Lattice gas on a chain with the infinite-range repulsion 64(1/2)ʳ, altered at short range

Each site of an infinite chain holds at most one classical particle, and every pair at distance r costs V(r) = 64(1/2)ʳ, except that V(2) = 8 and V(3) = 16. Bound the least energy per site, E₀, over all configurations of density θ = 2/7, 6/11, 7/11 or 7/10.

Bounds, including those on the terms of a sum, are rounded outwards (lower ones down, upper ones up). Gaps come from the printed bounds.

Number the particles along the chain. The distance from one to its k-th successor is an integer with mean k/θ. If a potential U is convex, Jensen's inequality says that it costs least when that distance takes only the two nearest integers. Summing over k gives Hubbard's lower bound.

Here V = 32, 8, 16, 4, 2, 1, … is not convex, as its second difference is −20 at r = 3. The greatest convex U below V differs from it in U(3) = 6.

Another bound treats distances below R exactly, by a linear program over the frequencies of R-site windows. The positive tail can be dropped, or kept as a convex potential by extending it linearly inwards. For R = 4 the extension is 10, 8 and 6 at r = 1, 2 and 3, which leaves 22, 0 and 10 for the windows. Hubbard's bound on the convex part is then added to theirs.

At θ = 2/7, k = 1 to 2 cost at least (U(3) + U(4))/2 = 5 and U(7) = 0.5 per particle. Each further 2 in k adds 7 to the distances, and all those terms add at least 0.0511. The sum, times θ, gives E₀ ≥ 1.5860. The most even pattern, 1001000 repeated, has E ≤ 3.0147. Repeating 1010000 does better, with E ≤ 1.5929. So Hubbard's bound leaves a gap of 0.43% of that energy. The table gives the lower bounds from windows, with their gaps.

R | tail dropped | tail kept
4 | 0.5714 (64%) | 1.5860 (0.43%)
6 | 1.4285 (10%) | 1.5860 (0.43%)
8 | 1.5714 (1.3%) | 1.5860 (0.43%)
10 | 1.5892 (0.23%) | 1.5905 (0.15%)

So 1.5905 ≤ E₀ ≤ 1.5929.

At θ = 6/11, k = 1 to 6 cost at least (U(1) + 5U(2))/6 = 12, (U(3) + 2U(4))/3 ≥ 4.6666, (U(5) + U(6))/2 = 1.5, (2U(7) + U(8))/3 ≥ 0.4166, (5U(9) + U(10))/6 ≥ 0.1145 and U(11) ≥ 0.0312 per particle. Each further 6 in k adds 11 to the distances, and all those terms add at least 0.0127. The sum, times θ, gives E₀ ≥ 10.222. The most even pattern, 11010101010 repeated, has E ≤ 12.042. Domains that repeat 10 on 2/11 and 111010101010101010 on 9/11 of the chain do better, with E ≤ 11.273. So Hubbard's bound leaves a gap of 9.3%.

R | tail dropped | tail kept
4 | 8.363 (26%) | 11.131 (1.3%)
6 | 10.545 (6.5%) | 11.222 (0.45%)
8 | 11.090 (1.6%) | 11.256 (0.15%)
10 | 11.227 (0.41%) | 11.268 (0.044%)

So 11.268 ≤ E₀ ≤ 11.273.

At θ = 7/11, k = 1 to 7 cost at least (3U(1) + 4U(2))/7 ≥ 18.2857, (6U(3) + U(4))/7 ≥ 5.7142, (2U(4) + 5U(5))/7 ≥ 2.5714, (5U(6) + 2U(7))/7 ≥ 0.8571, (U(7) + 6U(8))/7 ≥ 0.2857, (4U(9) + 3U(10))/7 ≥ 0.0982 and U(11) ≥ 0.0312 per particle. Each further 7 in k adds 11 to the distances, and all those terms add at least 0.0166. The sum, times θ, gives E₀ ≥ 17.729. The most even pattern, 11011011010 repeated, has E ≤ 23.184. Domains that repeat 11101010 on 4/11 and 11101011101010 on 7/11 of the chain do better, with E ≤ 20.554. So Hubbard's bound leaves a gap of 14%.

R | tail dropped | tail kept
4 | 17.090 (17%) | 20.456 (0.48%)
6 | 19.636 (4.5%) | 20.547 (0.034%)
8 | 20.318 (1.1%) | 20.547 (0.034%)
10 | 20.500 (0.26%) | 20.550 (0.019%)

So 20.550 ≤ E₀ ≤ 20.554.

At θ = 7/10, k = 1 to 7 cost at least (4U(1) + 3U(2))/7 ≥ 21.7142, (U(2) + 6U(3))/7 ≥ 6.2857, (5U(4) + 2U(5))/7 ≥ 3.4285, (2U(5) + 5U(6))/7 ≥ 1.2857, (6U(7) + U(8))/7 ≥ 0.4642, (3U(8) + 4U(9))/7 ≥ 0.1785 and U(10) = 0.0625 per particle. Each further 7 in k adds 10 to the distances, and all those terms add at least 0.0388. The sum, times θ, gives E₀ ≥ 23.420. The most even pattern, 1110110110 repeated, has E ≤ 29.421. Domains that repeat 1111010111010 on 13/20 and 1111010 on 7/20 of the chain do better, with E ≤ 27.432. So Hubbard's bound leaves a gap of 15%.

R | tail dropped | tail kept
4 | 23.200 (15%) | 27.420 (0.044%)
6 | 26.400 (3.8%) | 27.420 (0.044%)
8 | 27.200 (0.85%) | 27.420 (0.044%)
10 | 27.375 (0.21%) | 27.430 (0.0073%)

So 27.430 ≤ E₀ ≤ 27.432.

The linear programs took 0.7 s.